Temple and Schur bounds for Mn₆ as a singly bridged pair of triangles

Sites 1, 2, 5, 6 are Mn³⁺ (s = 2); sites 3, 4 are Mn⁴⁺ (s = 3/2). H = Σ J Sᵢ·Sⱼ over 7 bonds (model values, cm⁻¹):
J = 40 on 1–3, 2–3, 4–5
J = 36 on 4–6
J = −20 on 3–4
J = 12 on 1–2, 5–6
Bound E(S), the lowest energy of total spin S, and find the ground state's spin.

Bounds are rounded outwards (lower ones down, upper ones up), and the squared elements w and the terms of Schur's sum are rounded up. Errors and differences come from the printed numbers.

With S(…) summing spins, H is H₀ = 12 S₁·S₂ + 40 S(1,2)·S₃ + 12 S₅·S₆ + 36 S₄·S(5,6) plus V = −20 S₃·S₄ + 4 S₄·S₅. If S(1,2), S(1,2,3), S(5,6) and S(4,5,6) have spins a, b, c and d, H₀ has Kambe's levels ε = −14 a(a+1) + 20 b(b+1) − 12 c(c+1) + 18 d(d+1) − 286.5. Piece by piece,
  −20 S₃·S₄ ≥ −20×(3/2)×(3/2) = −45
  4 S₄·S₅ ≥ −4×(3/2)×(2 + 1) = −18
So V ≥ −45 − 18 = −63.

By Weyl, a sector's nth level is at least its nth ε − 63; ρ is this bound for n = 2. Its first Kambe state has ⟨H⟩ = η ≥ E, where each bond of V adds J × projection factors × the dot product of the groups it joins. V's squared elements w to other states follow from 6j symbols, and only nonzero ones are listed. Temple gives E ≥ η − Σw/(ρ − η) if η < ρ. The Schur complement gives E ≥ L if L < ρ and Σ w/(ε − 63 − L) ≤ η − L.

S = 5, 160 multiplets: (a, b, c, d) = (4, 5/2, 4, 5/2) at ε = −474, (4, 5/2, 3, 5/2) at −378, (3, 5/2, 4, 5/2) at −362, (4, 5/2, 4, 7/2) at −348, …
  η = −474 − 20×(−3/7)×(−3/7)×(25/4) + 4×(1/2)×(−15/2) = −25086/49, between −511.9592 and −511.9591, and ρ = −441.
  To (4, 5/2, 3, 5/2) at −378: w = 4²×135/112 < 19.286
  To (4, 5/2, 4, 7/2) at −348: w = 20²×6075/4802 < 506.04
  To (4, 7/2, 4, 5/2) at −334: w = 20²×6075/4802 < 506.04
  To (4, 7/2, 4, 7/2) at −208: w = 20²×8775/19208 < 182.74
  Temple: E ≥ −511.9592 − 1214.106/70.9591 ≥ −529.07.
  Schur: L = −521.57 works, as 19.286/80.57 + 506.04/110.57 + 506.04/124.57 + 182.74/250.57 ≤ 0.2394 + 4.5767 + 4.0623 + 0.7293 = 9.6077 ≤ 9.6108.

S = 4, 200 multiplets: (a, b, c, d) = (4, 5/2, 4, 5/2) at ε = −474, (4, 5/2, 3, 3/2) at −468, (3, 3/2, 4, 5/2) at −462, (4, 5/2, 2, 3/2) at −396, …
  η = −474 − 20×(−3/7)×(−3/7)×(5/4) + 4×(1/2)×(−15/2) = −24186/49, between −493.592 and −493.591, and ρ = −531.
  To (4, 5/2, 3, 5/2) at −378: w = 4²×135/112 < 19.29
  To (4, 5/2, 4, 7/2) at −348: w = 20²×7425/4802 < 618.5
  To (4, 7/2, 4, 5/2) at −334: w = 20²×7425/4802 < 618.5
  To (4, 7/2, 4, 7/2) at −208: w = 20²×22275/19208 < 463.9
  Temple fails, as η ≥ ρ.
  Schur: L = −531.01 works, as 19.29/90.01 + 618.5/120.01 + 618.5/134.01 + 463.9/260.01 ≤ 0.215 + 5.154 + 4.616 + 1.785 = 11.77 ≤ 37.418. Only L < ρ stops L from rising, although V doesn't couple the first state to the second.

S = 3, 216 multiplets: (a, b, c, d) = (4, 5/2, 4, 5/2) at ε = −474, (4, 5/2, 3, 3/2) at −468, (3, 3/2, 4, 5/2) at −462, (3, 3/2, 3, 3/2) at −456, …
  η = −474 − 20×(−3/7)×(−3/7)×(−11/4) + 4×(1/2)×(−15/2) = −23466/49, between −478.898 and −478.897, and ρ = −531.
  To (4, 5/2, 3, 5/2) at −378: w = 4²×135/112 < 19.29
  To (4, 5/2, 4, 7/2) at −348: w = 20²×6075/4802 < 506.1
  To (4, 7/2, 4, 5/2) at −334: w = 20²×6075/4802 < 506.1
  To (4, 7/2, 4, 7/2) at −208: w = 20²×37125/19208 < 773.2
  Temple fails, as η ≥ ρ.
  Schur: L = −531.01 works, as 19.29/90.01 + 506.1/120.01 + 506.1/134.01 + 773.2/260.01 ≤ 0.215 + 4.218 + 3.777 + 2.974 = 11.184 ≤ 52.112. Only L < ρ stops L from rising, although V doesn't couple the first state to the second.

S = 2, 196 multiplets: (a, b, c, d) = (4, 5/2, 4, 5/2) at ε = −474, (4, 5/2, 3, 3/2) at −468, (3, 3/2, 4, 5/2) at −462, (3, 3/2, 3, 3/2) at −456, …
  η = −474 − 20×(−3/7)×(−3/7)×(−23/4) + 4×(1/2)×(−15/2) = −22926/49, between −467.878 and −467.877, and ρ = −531.
  To (4, 5/2, 3, 5/2) at −378: w = 4²×135/112 < 19.29
  To (4, 5/2, 4, 7/2) at −348: w = 20²×3645/4802 < 303.7
  To (4, 7/2, 4, 5/2) at −334: w = 20²×3645/4802 < 303.7
  To (4, 7/2, 4, 7/2) at −208: w = 20²×50625/19208 < 1055
  Temple fails, as η ≥ ρ.
  Schur: L = −531.01 works, as 19.29/90.01 + 303.7/120.01 + 303.7/134.01 + 1055/260.01 ≤ 0.215 + 2.531 + 2.267 + 4.058 = 9.071 ≤ 63.132. Only L < ρ stops L from rising, although V doesn't couple the first state to the second.

Diagonalization certifies −518.183 ≤ E(5) ≤ −518.182. Errors from that upper end, relative to η − E ≈ −511.9591 + 518.182 = 6.2229, with Schur and Ritz keeping the lowest Kambe states exactly:
  Weyl: ≥ −537 (302%)
  Temple: ≥ −529.07 (175%)
  1 state: ≥ −521.57 (54%), ≤ −511.9591 (100%)
  2 to 3 states: ≥ −521.49 (53%), ≤ −512.10 (97.7%)
  5 states: ≥ −519.17 (16%), ≤ −515.28 (47%)
  9 states: ≥ −518.36 (2.9%), ≤ −517.50 (11%)
  16 states: ≥ −518.36 (2.9%), ≤ −517.51 (11%)
Second-order perturbation theory, −511.9591 − 19.286/96 − 506.04/126 − 506.04/140 − 182.74/266 ≈ −520.48, is too low by 37% of η − E.

For other spins Weyl gives E(0) ≥ −537 from (4, 5/2, 4, 5/2), E(1) ≥ −537 from (4, 5/2, 4, 5/2), E(6) ≥ −411 from (4, 5/2, 4, 7/2), and no less for the rest. Schur improves that to E(0) ≥ −519.01 and E(1) ≥ −531.01. That leaves S = 0, 1, 2, 3, 4 and 5 open. With every sector diagonalized, E(5) ≤ −518.182 and any other spin has E ≥ −507.644, so 5 is lowest, by at least 10.538 cm⁻¹.